Choosing operators to bound an ionization energy: the π electrons of 1-azabutadiene with its C1–C2 bond stretched to 1.55 Å

1-azabutadiene (C₃H₅N, SMILES C=CC=N, with its heavy atoms numbered from the left), with its C1–C2 bond stretched from 1.33 to 1.55 Å. Bond lengths in Å: C3–N 1.26. We keep 4 electrons in 4 localized RHF/6-31G orbitals, and freeze the other 26. Filled in the mean field: 1 = π(C3–N), 2 = π(C1–C2). Empty: 3 = π*(C1–C2), 4 = π*(C3–N).

Let a_p and b_p remove an up and a down electron from orbital p, and E_pq = a_p†a_q + b_p†b_q. Then H = Σ h_pq E_pq + ½ Σ (pq|rs) (E_pq E_rs − δ_qr E_ps) is defined by these rounded integrals, with h_pq = h_qp and (pq|rs) = (qp|rs) = (rs|pq). Any others are set to zero. That can drop small repulsion integrals, apart from their mean field, which we add to h. With that and the rounding, this H is only a model of the active space. Energies are in millihartree.
h11 = −1349, h22 = −1194, h33 = −969, h44 = −1027, h12 = −76, h13 = −8, h14 = −30, h23 = 95, h24 = −34, h34 = 50
(11|11) = 487, (11|22) = 213, (11|33) = 212, (11|44) = 489, (22|22) = 409, (22|33) = 429, (22|44) = 239, (33|33) = 472, (33|44) = 237, (44|44) = 526
(12|12) = 9, (13|13) = 13, (14|14) = 149, (23|23) = 138, (24|24) = 19, (34|34) = 13
(11|12) = 13, (11|13) = 46, (11|14) = −45, (11|23) = −41, (11|24) = 47, (11|34) = −8, (22|13) = −30, (22|14) = 40, (22|23) = −12, (22|24) = −37, (22|34) = 18, (33|12) = −4, (33|13) = −35, (33|14) = 36, (33|23) = 3, (33|24) = −43, (33|34) = 18, (44|12) = 21, (44|13) = 42, (44|14) = −5, (44|23) = −50, (44|24) = 50
(12|13) = 2, (12|14) = 24, (12|23) = −22, (12|24) = 6, (12|34) = 7, (13|14) = −17, (13|23) = −12, (13|24) = 12, (13|34) = −3, (14|23) = −4, (14|34) = 26, (23|34) = −30, (24|34) = −5

Let E₁ be the lowest energy of this finite-basis H for 4 electrons with total spin 0 (sector 1), and E₂ that for 3 electrons with total spin 1/2 (sector 2), in the same orbitals. To bound E₂ − E₁ we need both energies from both sides. ⟨H⟩ is linear in the moments γ_pq = ⟨E_pq⟩ and Γ(pq|rs) = ⟨E_pq E_rs⟩ − δ_qr γ_ps, the spin-free one- and two-electron reduced density matrices (RDMs). As H is real, we can take the state to be real, with γ_pq = γ_qp and Γ(pq|rs) = Γ(rs|pq) = Γ(qp|sr). Minimizing ⟨H⟩ over all values of the moments that meet a chosen set of necessary conditions is a semidefinite program, and gives a lower bound (the variational 2-RDM method, or bootstrap).

Our operators are the excitations E_pq, the triplet excitations M_pq = √6 b_p†a_q, the singlet pairs S_pq = b_q a_p + b_p a_q, the triplet pairs T_pq = √6 a_q a_p, the hole pairs S† and T†, and c_p = √2 a_p and c†. The square roots only clear fractions. Averaging a state over all directions of its spin leaves γ and Γ unchanged, so we always do so, for trial states too. Then γ and Γ determine the averages of our operators' products. Normal ordering gives
⟨E_pq†E_rs⟩ = δ_pr γ_qs + Γ(qp|rs)
⟨M_pq†M_rs⟩ = 3δ_pr γ_qs − Γ(qp|rs) − 2Γ(qs|rp)
⟨S_pq†S_rs⟩ = Γ(pr|qs) + Γ(ps|qr)
⟨T_pq†T_rs⟩ = Γ(pr|qs) − Γ(ps|qr)
For holes, add 2δ_pq w_rs + 2δ_rs w_pq − δ_ps w_rq − δ_rq w_ps to each Γ(pq|rs), where w = δ − γ.

The N-representability conditions that we impose are:
- Sum rules, two for the number of electrons and one for the total spin: in sector 1, Σ γ_pp = 4, Σ_r Γ(pq|rr) = 3γ_pq and Σ_r Γ(pr|rq) = 0, and in sector 2, Σ γ_pp = 3, Σ_r Γ(pq|rr) = 2γ_pq and Σ Γ(pq|qp) = 0.
- Box bounds: 0 ≤ γ_pp ≤ 2, 0 ≤ Γ(pp|qq) ≤ 4, and any other γ is within ±1 and Γ within ±2.
- ⟨A†A⟩ ≥ 0 for each single operator A above.
- The square O†O has ⟨O†O⟩ ≥ 0 for every real combination O of the operators in a chosen basis, so that their moment matrix ⟨A†B⟩ is positive semidefinite. It has a block for each type of operator, and the constant 1 counts as type E. Complete blocks give the P (S, T), Q (S†, T†) and G (E, M) conditions.

This H is small enough to diagonalize, so we do that first. To make a trial state for each sector, we take the main kets of its exact lowest state, and optimize and round their amplitudes. Each trial state, which we don't normalize, gives an upper bound. In its kets, pq creates the singlet pair a_p†b_q† + a_q†b_p†, pp creates a_p†b_p†, and a lone p creates a_p†.
ψ₁ = 200|11 22⟩ − 55|11 33⟩ − 40|22 44⟩ − 11|13 24⟩ − 10|12 33⟩ + 10|33 44⟩ + 9|22 34⟩ + 6|11 34⟩ − 5|14 23⟩ − 3|12 44⟩ + 3|14 22⟩ − 3|22 33⟩ + 3|24 33⟩ + 2|11 23⟩ − 2|11 44⟩ − 2|13 44⟩
Its energy is U₁ ≈ −3429.040, and its correlation energy, counted from its first ket, is 73. The orbitals hold 1.90, 1.85, 0.16 and 0.09 electrons.

ψ₂ = 100|11 2⟩ − 57|22 1⟩ − 19|44 2⟩ + 11|22 4⟩ − 10|13 2⟩ + 9|33 1⟩ − 7|11 4⟩ − 6|24 1⟩ + 5|11 3⟩ + 5|34 2⟩ + 4|14 2⟩ − 4|22 3⟩ − 3|23 1⟩ − 2|33 2⟩
Its energy is U₂ ≈ −3066.653, and its correlation energy, counted from the determinant of its most occupied natural orbitals, is 41. The orbitals hold 1.67, 1.23, 0.03 and 0.08 electrons, each rounded separately. We also solve each sector with complete blocks beforehand, and use those bounds and the exact energies to decide when to stop.

Each sector's gap is its U minus its lower bound, a gain is a rise of that bound, and the window on E₂ − E₁ is the sum of the two gaps. We use one basis for both sectors. We start from an empty basis, and add 16 operators by a quick search in sector 1 that, after each solve, takes the candidate with the highest estimated gain per operator. That gives this basis:
Block M: all but M21, M31 and M44
Block S†: S11†, S22†, S33†
The bounds are then −3714.1 and −3707.

At each step we look for single operators or groups of up to three that would rule out either sector's minimizer, and shortlist them by cheap estimates that use the trial states. We try each candidate by solving both sectors again, and keep the one that narrows the window most per operator. Those that we show or work through are picked afterwards: the winner, the best for each sector alone, and a sample that favours the better ones. We give each with the lowest eigenvalue that its block would have at each sector's minimizer. It can gain only where that is negative. Choices are made before rounding, and ties or very near ties are broken arbitrarily. Gains, losses and computed bounds follow from the rounded gaps, so a very small gain or loss shows as zero. Moments, matrix entries, weights and other diagnostics are each rounded from unrounded values, so they can disagree in the last digits, or show as zero when small. Numbers are computed in floating point unless they are called proved. Proved bounds are rounded outwards, and their differences come from the printed numbers. By the minimizer we mean the optimal moments, taken near their analytic centre if they aren't unique.

The dual solution is a certificate: it writes ⟨H⟩ as the bound plus nonnegative terms, such as weighted squares. A term's slack is its value in ψ, so the slacks add up to the gap and show where the bound, or ψ, falls short. In a tight certificate, an operator's square can therefore have a large weight only if the operator nearly annihilates ψ. A certificate's split into squares isn't unique, so squares that we quote in different places can come from different splits.

Step 1. The gaps are 285.1 and 640. We try 18 candidates, and show 6.
Sector 2. Terms with most slack, taking at most one from each block: the square of M42 − 0.83 M12 + 0.59 M22 − 0.58 M32 + … with weight 34 has 235; 44Γ(11|11) has 62.
The minimizer in sector 2 has Γ(24|44) = −2 (0.01 in ψ₂; coefficient 100 in ⟨H⟩, counting every term with this moment), γ22 = 0.83, γ24 = 0.24, γ44 = 0.41, Γ(22|44) = 0.41, Γ(24|42) = 0.14 and Γ(44|44) = 0.41. For O = M44 − 0.9 M42,
⟨O†O⟩ = [3γ44 − 3Γ(44|44)] + 0.81[3γ22 − 2Γ(22|44) − Γ(24|42)] − 1.8[3γ24 − 3Γ(24|44)] = 0.00 + 1.24 − 12.10 = −10.86, against 2.9 in ψ₂.
add | eigenvalue in sector 1 | in sector 2 | gain in sector 1 | in sector 2
M21 | −6.4 | −5.8 | 82.0 | 62
M44 | 0 | −11 | 0.0 | 182
S14† | −0.93 | −0.32 | 47.8 | 6
S23† | −3.9 | −3.9 | 10.4 | 20
S24† | −0.58 | −0.46 | 14.8 | 11
T23, T34 | −0.38 | −2.4 | 6.4 | 67
We keep M44, which flips the spin in π*(C3–N).

Step 2. The gaps are 285.1 and 458. We try 14 candidates, and show 9.
Sector 1. Terms with most slack: the square of M22 − 0.93 M41 + 0.79 M14 + 0.68 M33 + … with weight 25 has 133; the square of S22† + 0.63 S33† + 0.13 S11† with weight 57 has 28.
Sector 2. Terms with most slack: the square of M41 + 0.47 M11 − 0.46 M42 − 0.45 M14 + … with weight 40 has 168; the square of S22† + 0.67 S33† + 0.21 S11† with weight 23 has 36.
The minimizer in sector 1 has Γ(11|11) = 0.87 (1.89 in ψ₁) and Γ(22|22) = 0.97 (1.83 in ψ₁). For A = S11†, B = S22† and C = S34†,
⟨A†A⟩ = 4 − 4γ11 + 2Γ(11|11) = 0.57
⟨A†B⟩ = 2Γ(12|12) = 0.59, ⟨B†B⟩ = 4 − 4γ22 + 2Γ(22|22) = 0.61
⟨A†C⟩ = 2Γ(13|14) = 0.70, ⟨B†C⟩ = 2Γ(23|24) = −0.39, ⟨C†C⟩ = 2 − γ33 − γ44 + Γ(33|44) + Γ(34|43) = 1.32
So O = A − 0.8B − 0.6C has ⟨O†O⟩ = −0.72, against 0.85 in ψ₁.
add | eigenvalue 1 | eigenvalue 2 | gain 1 | gain 2
M21 | −6.4 | −6.8 | 82.0 | 79
M31 | −5.4 | −5.6 | 31.8 | 59
S11, S14 | −0.70 | −1.5 | 50.2 | 75
S11, S23 | −3.2 | −4.0 | 8.0 | 8
S11, S44 | −0.49 | −1.0 | 11.6 | 65
S22, S33 | −0.0071 | −0.69 | 0.0 | 26
S24† | −0.58 | −0.59 | 14.8 | 22
S34† | −0.42 | −0.30 | 2.7 | 2
S44† | −0.94 | −0.48 | 37.3 | 12
We keep M21, which moves an electron from π(C3–N) to π(C1–C2) and flips its spin.

Step 3. The gaps are 203.1 and 379. We try 14 candidates, and show 5.
The minimizer in sector 1 has γ33 = 0.88 (0.16 in ψ₁) and Γ(22|22) = 0.67 (1.83 in ψ₁). For A = S33†, B = S22† and C = S12†,
⟨A†A⟩ = 4 − 4γ33 + 2Γ(33|33) = 1.19
⟨A†B⟩ = 2Γ(23|23) = −1.02, ⟨B†B⟩ = 4 − 4γ22 + 2Γ(22|22) = 0.88
⟨A†C⟩ = 2Γ(13|23) = 0.76, ⟨B†C⟩ = −2γ12 + 2Γ(12|22) = 0.02, ⟨C†C⟩ = 2 − γ11 − γ22 + Γ(11|22) + Γ(12|21) = 0.96
So O = A + 0.9B − 0.6C has ⟨O†O⟩ = −0.52, against 1.9 in ψ₁.
add | eigenvalue 1 | eigenvalue 2 | gain 1 | gain 2
S22, S33 | −0.031 | −1.1 | 0.6 | 88
S12† | −0.24 | −0.18 | 2.8 | 2
S13† | −0.0094 | −0.61 | 0.0 | 33
S14† | −0.80 | −0.84 | 34.1 | 22
S44† | −1.0 | −0.79 | 42.0 | 44
We keep S44†, which puts a singlet pair into π*(C3–N).

Step 4. The gaps are 161.1 and 335. We try 15 candidates, and show 7.
The minimizer in sector 2 has γ33 = 0.66 (0.03 in ψ₂) and Γ(23|23) = −0.66 (−0.07 in ψ₂; coefficient 138 in ⟨H⟩). For A = S33†, B = S22†, C = S34† and D = S44†,
⟨A†A⟩ = 4 − 4γ33 + 2Γ(33|33) = 1.35
⟨A†B⟩ = 2Γ(23|23) = −1.33, ⟨B†B⟩ = 4 − 4γ22 + 2Γ(22|22) = 1.60
⟨A†C⟩ = −2γ34 + 2Γ(33|34) = 0.82, ⟨B†C⟩ = 2Γ(23|24) = −0.13, ⟨C†C⟩ = 2 − γ33 − γ44 + Γ(33|44) + Γ(34|43) = 1.05
⟨A†D⟩ = 2Γ(34|34) = −0.67, ⟨B†D⟩ = 2Γ(24|24) = −0.07, ⟨C†D⟩ = −2γ34 + 2Γ(34|44) = 0.37, ⟨D†D⟩ = 4 − 4γ44 + 2Γ(44|44) = 2.09
So O = A + 0.7B − 0.6C + 0.4D has ⟨O†O⟩ = −0.64, against 5.0 in ψ₂.
add | eigenvalue 1 | eigenvalue 2 | gain 1 | gain 2
M31 | −0.93 | −1.1 | 15.7 | 38
S22, S23, S33 | −0.22 | −1.4 | 3.6 | 100
S22, S24, S33 | −0.37 | −1.3 | 9.3 | 90
S12† | −0.038 | −0.038 | 0.8 | 1
S14† | −0.35 | −0.59 | 20.0 | 26
S23† | −0.15 | −0.54 | 1.4 | 10
S34† | −0.35 | −0.37 | 8.9 | 16
We keep M31, which moves an electron from π(C3–N) to π*(C1–C2) and flips its spin. The new certificate in sector 2 has M31 in the square of M13 + 0.88 M14 + 0.73 M31 − 0.64 M32 + …, with weight 19, and its cross terms with M31 supply −55 of the coefficient −152 of γ12 in ⟨H⟩.

Step 5. The gaps are 145.4 and 297.2. We try 14 candidates, and show 6.
Sector 1. Slack in each block or other part of the certificate, leaving out any that rounds to zero: box bounds 1, single operators 3, M 81, S† 60.
Sector 1. Terms with most slack: the square of S22† + 0.96 S11† + 0.73 S33† + 0.59 S44† with weight 34 has 47; the square of M14 − 0.73 M34 − 0.57 M43 − 0.5 M21 + … with weight 24 has 34.
Sector 1. The off-diagonal moments that lower the minimizer's energy most, relative to ψ₁, are Γ(24|33) = 0.50 (0.00 in ψ₁; coefficient −86 in ⟨H⟩), Γ(14|14) = −0.61 (−0.37 in ψ₁; coefficient 149 in ⟨H⟩) and Γ(11|24) = −0.37 (0.00 in ψ₁; coefficient 94 in ⟨H⟩).
Sector 2. Terms with most slack: the square of S11† + 0.72 S44† + 0.61 S33† + 0.58 S22† with weight 40 has 106; the square of M14 − M12 − 0.85 M21 + 0.78 M24 + … with weight 15 has 83.
The minimizer in sector 2 has Γ(23|33) = −0.57 (0.00 in ψ₂; coefficient 6 in ⟨H⟩), Γ(22|33) = 0, Γ(23|32) = 0 and Γ(33|33) = 0. For O = S23 + S33,
⟨O†O⟩ = [Γ(22|33) + Γ(23|32)] + 2Γ(33|33) + 4Γ(23|33) = 0.00 + 0.00 − 2.28 = −2.28, against 0.04 in ψ₂.
add | eigenvalue 1 | eigenvalue 2 | gain 1 | gain 2
S11, S14 | −0.15 | −1.1 | 12.0 | 37.8
S22, S33 | −0.064 | −1.0 | 1.2 | 50.5
S23, S33 | −0.24 | −1.1 | 6.2 | 29.0
S13† | −0.061 | −0.48 | 0.8 | 12.0
S14† | −0.43 | −0.78 | 24.8 | 33.3
S23† | −0.23 | −0.65 | 6.8 | 17.0
We keep S14†, which puts a singlet pair into π(C3–N) and π*(C3–N).

Step 6. The gaps are 120.6 and 263.9. We try 13 candidates, and show 9.
The minimizer in sector 2 has Γ(23|33) = −0.49 (0.00 in ψ₂; coefficient 6 in ⟨H⟩), Γ(23|23) = −0.57 (−0.07 in ψ₂; coefficient 138 in ⟨H⟩), Γ(22|22) = 0.48, Γ(22|23) = 0.00, Γ(22|33) = 0, Γ(23|32) = 0 and Γ(33|33) = 0. For O = S33 + 0.7 S23 + 0.5 S22,
⟨O†O⟩ = 2Γ(33|33) + 0.49[Γ(22|33) + Γ(23|32)] + 0.5Γ(22|22) + 2.8Γ(23|33) + 2Γ(23|23) + 1.4Γ(22|23) = 0.00 + 0.00 + 0.24 − 1.37 − 1.14 + 0.00 = −2.27, against 0.10 in ψ₂.
add | eigenvalue 1 | eigenvalue 2 | gain 1 | gain 2
S11, S44 | −0.11 | −0.69 | 2.7 | 24.1
S22, S23, S33 | −0.23 | −1.3 | 4.4 | 70.2
S22, S33 | −0.056 | −0.75 | 0.9 | 36.9
S23, S33 | −0.14 | −1.0 | 3.7 | 24.9
S24† | −0.33 | −0.17 | 14.7 | 2.4
S34† | −0.19 | −0.33 | 6.5 | 15.8
T12, T23, T34 | −0.66 | −0.87 | 15.1 | 27.1
T12†, T14† | −0.55 | 0.26 | 12.0 | 0.0
T12†, T14†, T34† | −0.66 | 0.25 | 15.1 | 0.0
We keep S22, S23 and S33. The new certificate in sector 2 has S22 in the square of S33 + 0.7 S22 + 0.67 S23, with weight 43, and its cross terms with S22 supply 122 of the coefficient 138 of Γ(23|23) in ⟨H⟩.

Step 7. The gaps are 116.2 and 193.7. We try 19 candidates, and show 7.
The minimizer in sector 2 has Γ(13|23) = 0.28 (−0.07 in ψ₂; coefficient −24 in ⟨H⟩), Γ(23|23) = −0.44 (−0.07 in ψ₂; coefficient 138 in ⟨H⟩), Γ(11|22) = 1.08 (1.88 in ψ₂), Γ(12|21) = −0.37, Γ(12|22) = 0.5, Γ(22|22) = 0.61 and Γ(33|33) = 0.31. For O = S12 − S33 − 0.9 S22,
⟨O†O⟩ = [Γ(11|22) + Γ(12|21)] + 2Γ(33|33) + 1.62Γ(22|22) − 4Γ(13|23) − 3.6Γ(12|22) + 3.6Γ(23|23) = 0.71 + 0.62 + 0.99 − 1.12 − 1.80 − 1.58 = −2.18, against 0.33 in ψ₂.
add | eigenvalue 1 | eigenvalue 2 | gain 1 | gain 2
S11 | −0.0017 | −0.13 | 0.1 | 5.0
S11, S12, S44 | −0.33 | −1.3 | 19.3 | 87.7
S12 | −0.26 | −0.79 | 12.5 | 40.0
S12† | −0.20 | −0.025 | 8.6 | 0.2
S12†, S24† | −0.40 | −0.16 | 20.1 | 1.4
S13† | −0.18 | −0.35 | 10.0 | 13.2
S13†, S24† | −0.41 | −0.43 | 28.2 | 23.9
We keep S12, which takes a singlet pair from π(C3–N) and π(C1–C2). To see why S12 and S22 go together, note that S12|11 2⟩ = −0.5 S22|22 1⟩. These kets have amplitudes 100 and −57 in ψ₂, so they cancel in S12 − 0.88 S22. Its square averages to 0.28 in ψ₂, against 0.94 for S12 alone. The new certificate in sector 2 has S12 in the square of S23 + 0.89 S33 + 0.62 S22 − 0.43 S12, with weight 51, and its cross terms with S12 supply −44 of the coefficient −60 of Γ(13|22) in ⟨H⟩.

Step 8. The gaps are 103.7 and 153.7. We try 18 candidates, and show 9.
Sector 1. Terms with most slack: the square of M14 − 0.47 M34 − 0.46 M43 + 0.45 M13 + … with weight 38 has 35; the square of S11† + 0.61 S22† − 0.5 S14† + 0.47 S44† + … with weight 39 has 16.
The minimizer in sector 1 has γ44 = 0.49 (0.09 in ψ₁) and Γ(11|24) = −0.47 (0.00 in ψ₁; coefficient 94 in ⟨H⟩). For A = S14† and B = S12†,
⟨A†A⟩ = 2 − γ11 − γ44 + Γ(11|44) + Γ(14|41) = 0.01
⟨A†B⟩ = −γ24 + Γ(11|24) + Γ(12|41) = −0.22, ⟨B†B⟩ = 2 − γ11 − γ22 + Γ(11|22) + Γ(12|21) = 0.48
So O = A + 0.4B has ⟨O†O⟩ = −0.089, against 0.012 in ψ₁.
add | eigenvalue 1 | eigenvalue 2 | gain 1 | gain 2
S11 | −0.0038 | −0.34 | 0.2 | 7.3
S11, S14, S44 | −0.29 | −1.2 | 23.9 | 86.5
S44 | −0.026 | −0.50 | 1.2 | 10.0
S12† | −0.15 | −0.023 | 8.2 | 0.1
S13†, S24†, S34† | −0.35 | −0.33 | 21.3 | 12.8
S23† | −0.26 | −0.078 | 13.3 | 2.9
S24† | −0.22 | −0.052 | 5.5 | 0.4
S34† | −0.18 | −0.10 | 6.3 | 4.5
T12†, T14† | −0.44 | 0.30 | 7.9 | 0.0
We keep S11, S14 and S44.

Step 9. The gaps are 79.8 and 67.2. We try 16 candidates, and show 7.
Sector 2. Slack by part: single operators 3, M 50, S 12, S† 2.
Sector 2. Terms with most slack: the square of M14 − 0.83 M12 + 0.52 M24 − 0.23 M44 + … with weight 23 has 20; the square of S44 + 0.63 S33 + 0.55 S11 − 0.47 S14 + … with weight 46 has 11.
The minimizer in sector 2 has Γ(22|24) = 0.30 (0.08 in ψ₂; coefficient −74 in ⟨H⟩), Γ(23|23) = −0.20 (−0.07 in ψ₂; coefficient 138 in ⟨H⟩), Γ(22|22) = 0.37, Γ(22|44) = 0.14, Γ(23|43) = 0.02, Γ(24|42) = 0.14 and Γ(33|33) = 0.15. For O = S24 − 0.9 S22 − 0.7 S33,
⟨O†O⟩ = [Γ(22|44) + Γ(24|42)] + 1.62Γ(22|22) + 0.98Γ(33|33) − 3.6Γ(22|24) − 2.8Γ(23|43) + 2.52Γ(23|23) = 0.28 + 0.60 + 0.15 − 1.08 − 0.06 − 0.50 = −0.61, against 0.39 in ψ₂.
add | eigenvalue 1 | eigenvalue 2 | gain 1 | gain 2
E11, E22, E24 | −0.030 | −0.34 | 0.3 | 12.0
S13 | −0.12 | −0.30 | 6.8 | 9.7
S24 | −0.17 | −0.40 | 11.3 | 17.4
S23† | −0.14 | −0.077 | 3.1 | 0.5
S24† | −0.074 | −0.27 | 1.4 | 5.3
S34† | −0.19 | −0.092 | 5.1 | 3.1
T23, T24 | −0.44 | −0.24 | 10.0 | 1.9
We keep S24, which takes a singlet pair from π(C1–C2) and π*(C3–N).

Step 10. The gaps are 68.5 and 49.8. We try 15 candidates, and show 9.
Sector 2. Terms with most slack: the square of M23 − 0.89 M14 + 0.64 M43 + 0.6 M21 + … with weight 20 has 19; the square of S44 + 0.46 S11 + 0.41 S33 + 0.35 S22 + … with weight 54 has 7.
Sector 2. Off the diagonal, the energy is lowered most by Γ(11|24) = −0.31 (−0.03 in ψ₂; coefficient 94 in ⟨H⟩), Γ(13|22) = 0.14 (−0.08 in ψ₂; coefficient −60 in ⟨H⟩), Γ(24|33) = 0.15 (0.00 in ψ₂; coefficient −86 in ⟨H⟩) and Γ(11|13) = −0.25 (−0.12 in ψ₂; coefficient 92 in ⟨H⟩).
The minimizer in sector 1 has Γ(14|14) = −0.493 (−0.37 in ψ₁; coefficient 149 in ⟨H⟩), Γ(11|11) = 1.36 (1.89 in ψ₁), Γ(11|13) = −0.205 (0.00 in ψ₁; coefficient 92 in ⟨H⟩), Γ(11|33) = 0.64, Γ(13|31) = −0.22, Γ(14|34) = −0.033 and Γ(44|44) = 0.209. For O = S44 + 0.5 S13 + 0.4 S11,
⟨O†O⟩ = 2Γ(44|44) + 0.25[Γ(11|33) + Γ(13|31)] + 0.32Γ(11|11) + 2Γ(14|34) + 1.6Γ(14|14) + 0.8Γ(11|13) = 0.418 + 0.105 + 0.435 − 0.066 − 0.789 − 0.164 = −0.061, against 0.19 in ψ₁.
add | eigenvalue 1 | eigenvalue 2 | gain 1 | gain 2
E11, E13, E22 | 0.016 | −0.28 | 0.0 | 6.6
S13 | −0.23 | −0.28 | 10.3 | 8.6
S34 | −0.11 | −0.19 | 3.8 | 7.4
S12†, S13†, S34† | −0.19 | −0.34 | 13.2 | 14.8
S13† | −0.094 | −0.18 | 6.2 | 6.7
S24† | −0.10 | −0.17 | 4.8 | 2.5
T13, T14, T23 | −0.26 | −0.50 | 6.1 | 7.9
T13, T23 | −0.24 | −0.43 | 5.1 | 5.8
T23, T24 | −0.36 | −0.30 | 6.4 | 3.2
We keep S13, which takes a singlet pair from π(C3–N) and π*(C1–C2). The new certificate in sector 1 has S13 in the square of S13 − 0.99 S33 − 0.94 S23 − 0.38 S22 + …, with weight 20, and its cross terms with S13 supply −29 of the coefficient −44 of Γ(12|32) in ⟨H⟩.

Step 11. The gaps are 58.2 and 41.2. We try 13 candidates, and show 8.
The minimizer in sector 2 has Γ(24|33) = 0.146 (0.00 in ψ₂; coefficient −86 in ⟨H⟩), Γ(22|33) = 0.01, Γ(23|32) = 0.01, Γ(23|34) = −0.031, Γ(33|44) = 0.18 and Γ(34|43) = −0.09. For O = S23 − 0.7 S34,
⟨O†O⟩ = [Γ(22|33) + Γ(23|32)] + 0.49[Γ(33|44) + Γ(34|43)] − 1.4[Γ(23|34) + Γ(24|33)] = 0.020 + 0.044 − 0.161 = −0.097, against 0.004 in ψ₂.
add | eigenvalue 1 | eigenvalue 2 | gain 1 | gain 2
S34 | −0.087 | −0.26 | 2.8 | 9.0
S12† | −0.049 | −0.26 | 1.4 | 5.1
S13† | −0.053 | −0.092 | 4.0 | 3.2
S34† | −0.16 | −0.11 | 4.4 | 3.4
T13, T23 | −0.25 | −0.43 | 3.9 | 8.7
T23, T24 | −0.34 | −0.23 | 4.9 | 3.0
T23, T24, T34 | −0.49 | −0.33 | 6.5 | 4.3
T13†, T14† | −0.34 | 1.0 | 4.9 | 0.0
We keep S34, which takes a singlet pair from π*(C1–C2) and π*(C3–N). Since S34 takes an electron from the nearly empty π*(C1–C2), it nearly annihilates ψ₂, and its square averages to only 0.0070 there. The new certificate in sector 2 has S34 in the square of S23 − S14 − 0.49 S34 + 0.18 S33 + …, with weight 71, and its cross terms with S34 supply 69 of the coefficient 84 of Γ(13|44) in ⟨H⟩.

Step 12. The gaps are 55.4 and 32.2. We try 13 candidates, and show 8.
Sector 1. Slack by part: single operators 2, M 38, S 10, S† 5.
Sector 1. Terms with most slack: the square of M12 − 0.99 M14 + 0.29 M34 + 0.24 M41 + … with weight 27 has 15; the square of S44 − 0.64 S14 + 0.55 S33 − 0.47 S23 + … with weight 38 has 6.
Sector 1. Off the diagonal, the energy is lowered most by Γ(13|24) = −1.13 (−0.16 in ψ₁; coefficient 24 in ⟨H⟩), Γ(24|33) = 0.23 (0.00 in ψ₁; coefficient −86 in ⟨H⟩), γ12 = 0.16 (0.04 in ψ₁; coefficient −152 in ⟨H⟩) and Γ(11|13) = −0.19 (0.00 in ψ₁; coefficient 92 in ⟨H⟩).
Sector 2. Slack by part: single operators 2.3, M 22.6, S 5.4, S† 1.9.
Sector 2. Off the diagonal, the energy is lowered most by Γ(11|24) = −0.21 (−0.03 in ψ₂; coefficient 94 in ⟨H⟩), Γ(24|33) = 0.16 (0.00 in ψ₂; coefficient −86 in ⟨H⟩), Γ(13|24) = −0.51 (0.02 in ψ₂; coefficient 24 in ⟨H⟩) and Γ(13|22) = 0.12 (−0.08 in ψ₂; coefficient −60 in ⟨H⟩).
The minimizer in sector 1 has Γ(22|22) = 1.31 (1.83 in ψ₁) and γ33 = 0.43 (0.16 in ψ₁). For A = S22†, B = S23† and C = S33†,
⟨A†A⟩ = 4 − 4γ22 + 2Γ(22|22) = 0.36
⟨A†B⟩ = −2γ23 + 2Γ(22|23) = −0.11, ⟨B†B⟩ = 2 − γ22 − γ33 + Γ(22|33) + Γ(23|32) = 0.04
⟨A†C⟩ = 2Γ(23|23) = −0.93, ⟨B†C⟩ = −2γ23 + 2Γ(23|33) = −0.10, ⟨C†C⟩ = 4 − 4γ33 + 2Γ(33|33) = 2.71
So O = A + B + 0.4C has ⟨O†O⟩ = −0.21, against 0.058 in ψ₁.
add | eigenvalue 1 | eigenvalue 2 | gain 1 | gain 2
E13, E42 | −0.46 | 0.023 | 7.1 | 0.0
E24, E31 | −0.43 | 0.13 | 6.4 | 0.0
S13† | −0.061 | −0.11 | 4.5 | 4.0
S23† | −0.11 | −0.020 | 4.7 | 0.9
S34† | −0.17 | −0.037 | 4.3 | 1.5
T13, T23, T24 | −0.38 | −0.52 | 8.4 | 8.9
T13, T23, T34 | −0.36 | −0.51 | 7.2 | 8.4
T23, T24 | −0.30 | −0.21 | 6.0 | 2.8
We keep S13†, which puts a singlet pair into π(C3–N) and π*(C1–C2).

Step 13. The gaps are 50.9 and 28.24. We try 12 candidates, and show 8.
The minimizer in sector 1 has Γ(13|24) = −1.18 (−0.16 in ψ₁; coefficient 24 in ⟨H⟩), γ22 = 1.59, γ33 = 0.41, Γ(13|31) = −0.15 and Γ(24|42) = −0.10. For O = E13 + 0.6 E42,
⟨O†O⟩ = [γ33 + Γ(13|31)] + 0.36[γ22 + Γ(24|42)] + 1.2Γ(13|24) = 0.26 + 0.54 − 1.42 = −0.62, against 0.48 in ψ₁.
add | eigenvalue 1 | eigenvalue 2 | gain 1 | gain 2
E13, E42 | −0.45 | −0.037 | 6.9 | 0.08
E24, E31 | −0.44 | 0.091 | 6.5 | 0.00
S23† | −0.12 | −0.019 | 3.6 | 0.35
S24† | −0.027 | −0.047 | 0.3 | 0.55
S34† | −0.12 | −0.022 | 2.7 | 0.86
T13, T23 | −0.17 | −0.35 | 3.5 | 4.17
T13, T23, T34 | −0.34 | −0.40 | 7.0 | 6.65
T13†, T14† | −0.29 | 0.91 | 6.7 | 0.00
We keep T13, T23 and T34. The new certificate in sector 1 has T13 in the square of T23 − 0.25 T13 + 0.23 T34, with weight 38, and its cross terms with T13 supply −4.5 of the coefficient −6 of Γ(13|34) in ⟨H⟩.

Step 14. The gaps are 43.9 and 21.59. We try 13 candidates, and show 6.
Sector 2. Off the diagonal, the energy is lowered most by Γ(13|24) = −0.51 (0.02 in ψ₂; coefficient 24 in ⟨H⟩), Γ(13|44) = −0.11 (0.00 in ψ₂; coefficient 84 in ⟨H⟩) and Γ(13|22) = 0.07 (−0.08 in ψ₂; coefficient −60 in ⟨H⟩).
The minimizer in sector 2 has Γ(14|23) = 0.56 (0.02 in ψ₂; coefficient −8 in ⟨H⟩) and Γ(13|24) = −0.51 (0.02 in ψ₂; coefficient 24 in ⟨H⟩). For A = T34, B = T14, C = T12 and D = T24,
⟨A†A⟩ = Γ(33|44) − Γ(34|43) = 0.19
⟨A†B⟩ = Γ(13|44) − Γ(14|43) = −0.21, ⟨B†B⟩ = Γ(11|44) − Γ(14|41) = 0
⟨A†C⟩ = Γ(13|24) − Γ(14|23) = −1.07, ⟨B†C⟩ = Γ(11|24) − Γ(12|41) = 0.02, ⟨C†C⟩ = Γ(11|22) − Γ(12|21) = 2.78
⟨A†D⟩ = Γ(23|44) − Γ(24|43) = −0.02, ⟨B†D⟩ = Γ(12|44) − Γ(14|42) = −0.03, ⟨C†D⟩ = Γ(12|24) − Γ(14|22) = 0.32, ⟨D†D⟩ = Γ(22|44) − Γ(24|42) = 0.01
So O = A + 0.6B + 0.4C − 0.2D has ⟨O†O⟩ = −0.50, against 0.41 in ψ₂.
add | eigenvalue 1 | eigenvalue 2 | gain 1 | gain 2
E23, E41 | −0.0091 | −0.11 | 0.0 | 1.75
S24† | −0.034 | −0.013 | 1.0 | 0.25
S34† | −0.17 | −0.0070 | 5.3 | 0.24
T12 | −0.43 | −0.23 | 5.4 | 2.26
T12, T14, T24 | −0.43 | −0.37 | 17.1 | 6.89
T14 | −0.19 | −0.14 | 2.9 | 2.33
We keep T12, T14 and T24. The new certificate in sector 1 has T12 in the square of T34 − 0.35 T24 − 0.34 T13 + 0.24 T12 + …, with weight 25, and its cross terms with T12 supply 12 of the coefficient 24 of Γ(13|24) in ⟨H⟩.

Step 15. The gaps are 26.75 and 14.70. We try 11 candidates, and show 8.
Sector 1. Terms with most slack: the square of T34 − 0.73 T24 − 0.62 T13 − 0.42 T14 + … with weight 15 has 9; the square of M12 − 0.92 M14 + 0.66 M13 + 0.64 M34 + … with weight 13 has 6; the square of S11† + 0.56 S22† − 0.39 S14† + 0.26 S44† + … with weight 45 has 2.2.
Sector 1. Off the diagonal, the energy is lowered most by Γ(13|24) = −0.71 (−0.16 in ψ₁; coefficient 24 in ⟨H⟩), Γ(11|13) = −0.12 (0.00 in ψ₁; coefficient 92 in ⟨H⟩), γ12 = 0.11 (0.04 in ψ₁; coefficient −152 in ⟨H⟩) and Γ(22|24) = 0.11 (0.00 in ψ₁; coefficient −74 in ⟨H⟩).
Sector 2. Slack by part: M 5.4, S 2.3, S† 2.2, T 4.8.
Sector 2. Terms with most slack: the square of T13 − 0.97 T34 − 0.91 T23 + 0.66 T24 + … with weight 13 has 3.4; the square of M13 + 0.61 M12 + 0.57 M23 + 0.51 M43 + … with weight 10 has 2.5.
The minimizer in sector 1 has Γ(11|11) = 1.60 (1.89 in ψ₁). For A = S11†, B = S34† and C = S44†,
⟨A†A⟩ = 4 − 4γ11 + 2Γ(11|11) = 0.219
⟨A†B⟩ = 2Γ(13|14) = 0.39, ⟨B†B⟩ = 2 − γ33 − γ44 + Γ(33|44) + Γ(34|43) = 1.71
⟨A†C⟩ = 2Γ(14|14) = −0.82, ⟨B†C⟩ = −2γ34 + 2Γ(34|44) = 0.09, ⟨C†C⟩ = 4 − 4γ44 + 2Γ(44|44) = 3.29
So O = A − 0.2B + 0.2C has ⟨O†O⟩ = −0.072, against 0.024 in ψ₁.
add | eigenvalue 1 | eigenvalue 2 | gain 1 | gain 2
E14, E23, E41 | −0.089 | −0.041 | 2.35 | 1.27
S12† | −0.063 | −0.0087 | 2.36 | 0.25
S12†, S24†, S34† | −0.14 | −0.033 | 8.44 | 1.24
S12†, S34† | −0.13 | −0.029 | 4.29 | 1.00
S23† | −0.080 | −0.0024 | 1.66 | 0.07
S24† | −0.072 | −0.0082 | 2.38 | 0.14
S24†, S34† | −0.14 | −0.024 | 6.05 | 0.99
S34† | −0.13 | −0.015 | 3.39 | 0.66
We keep S34†, which puts a singlet pair into π*(C1–C2) and π*(C3–N).

Step 16. The gaps are 23.36 and 14.04. We try 8 candidates, and show 6.
The minimizer in sector 1 has Γ(13|24) = −0.70 (−0.16 in ψ₁; coefficient 24 in ⟨H⟩), γ11 = 1.77, γ44 = 0.21, Γ(13|31) = −0.11 and Γ(24|42) = −0.08. For O = E24 + 0.4 E31,
⟨O†O⟩ = [γ44 + Γ(24|42)] + 0.16[γ11 + Γ(13|31)] + 0.8Γ(13|24) = 0.130 + 0.266 − 0.560 = −0.164, against 0.18 in ψ₁.
add | eigenvalue 1 | eigenvalue 2 | gain 1 | gain 2
E13, E42 | −0.12 | 0.045 | 3.09 | 0.00
E14, E23, E41 | −0.10 | −0.039 | 2.86 | 1.17
E24, E31 | −0.14 | 0.075 | 3.75 | 0.00
S12† | −0.034 | −0.012 | 0.90 | 0.34
S23† | −0.083 | −0.0027 | 1.66 | 0.06
S24† | −0.077 | −0.018 | 2.66 | 0.33
We keep S24†, which puts a singlet pair into π(C1–C2) and π*(C3–N). The new certificate in sector 1 has S24† in the square of S22† − 0.84 S11† − 0.7 S24† − 0.54 S13† + …, with weight 21, and its cross terms with S24† supply −60 of the coefficient −74 of Γ(22|24) in ⟨H⟩.

Step 17. The gaps are 20.70 and 13.71. We try 9 candidates, and show 6.
The minimizer in sector 1 has Γ(14|23) = 0.47 (0.01 in ψ₁; coefficient −8 in ⟨H⟩), Γ(14|32) = 0.15 (0.00 in ψ₁; coefficient −8 in ⟨H⟩), γ11 = 1.78, γ33 = 0.27, γ44 = 0.20, Γ(14|14) = −0.40, Γ(14|41) = 0.00 and Γ(23|32) = −0.02. For O = E14 − E23 + 0.5 E41,
⟨O†O⟩ = [γ44 + Γ(14|41)] + [γ33 + Γ(23|32)] + 0.25[γ11 + Γ(14|41)] − 2Γ(14|32) + Γ(14|14) − Γ(14|23) = 0.20 + 0.25 + 0.45 − 0.30 − 0.40 − 0.47 = −0.27, against 0.31 in ψ₁.
add | eigenvalue 1 | eigenvalue 2 | gain 1 | gain 2
E14, E23, E32 | −0.16 | −0.0012 | 5.36 | 0.00
E14, E23, E41 | −0.12 | −0.038 | 3.71 | 1.18
E23, E32, E41 | −0.026 | −0.0043 | 0.08 | 0.02
E23, E34, E41 | 0.11 | −0.0061 | 0.00 | 0.03
S12†, S23† | −0.089 | −0.019 | 5.29 | 0.44
S23† | −0.079 | −0.0044 | 1.25 | 0.08
We keep S12† and S23†. Since S12† puts an electron into the nearly full π(C3–N), it nearly annihilates ψ₁, and its square averages to only 0.026 there. The new certificate in sector 1 has S12† in the square of S14† − 0.66 S23† + 0.54 S12† + 0.27 S24† + …, with weight 62, and its cross terms with S12† supply all of the coefficient −68 of γ24 in ⟨H⟩.

With 26 operators added, the gaps are 15.41 and 13.27. We stop here to keep the program small. Complete blocks would leave 1.852 and 4.02.

The sum-of-squares certificate for the conditions that we chose, rounded to rational numbers and verified in exact arithmetic, proves E₁ ≥ −3444.46. These are some of its main squares:
weight | operator | slack
75 | S44 + 0.36 S24 + 0.24 S11 + 0.16 S13 + … | 1.0
67 | S11† + 0.26 S13† + 0.23 S44† + 0.23 S12† + … | 0.5
62 | S33 + 0.29 S22 − 0.25 S24 − 0.24 S13 + … | 0.3
47 | S22† + 0.3 S33† − 0.25 S24† − 0.22 S13† + … | 0.5
Note that S44|22 44⟩ = S11|11 22⟩. These kets have amplitudes −40 and 200 in ψ₁, so they cancel in S44 + 0.2 S11. Its square averages to 0.0030 in ψ₁, against 0.15 for S44 alone.

The sum-of-squares certificate for the conditions that we chose, rounded to rational numbers and verified in exact arithmetic, proves E₂ ≥ −3079.93. These are some of its main squares:
weight | operator | slack
224 | S14 + 0.16 S34 − 0.11 S11 + 0.1 S12 + … | 0.1
80 | S44 + 0.29 S24 + 0.29 S11 + 0.2 S13 + … | 0.7
73 | S33 + 0.37 S22 − 0.35 S24 − 0.19 S13 + … | 0.3
66 | S11† − 0.18 S14† + 0.15 S44† + 0.14 S13† + … | 1.1
Note that S14|14 2⟩ = S11|11 2⟩ and S14|24 1⟩ = −0.5 S11|11 2⟩. In ψ₂, |14 2⟩, |24 1⟩ and |11 2⟩ have amplitudes 4, −6 and 100, so they cancel in S14 − 0.07 S11. Its square averages to 0.0035 in ψ₂, against 0.017 for S14 alone.

With the trial states, we have proved −3444.46 ≤ E₁ ≤ −3429.04 and −3079.93 ≤ E₂ ≤ −3066.65, and so 349.11 ≤ E₂ − E₁ ≤ 377.81. In particular, sector 1 is the lower. This holds for this rounded H, and is not a bound for the real molecule. Our earlier diagonalization gave E₂ − E₁ ≈ 362.14.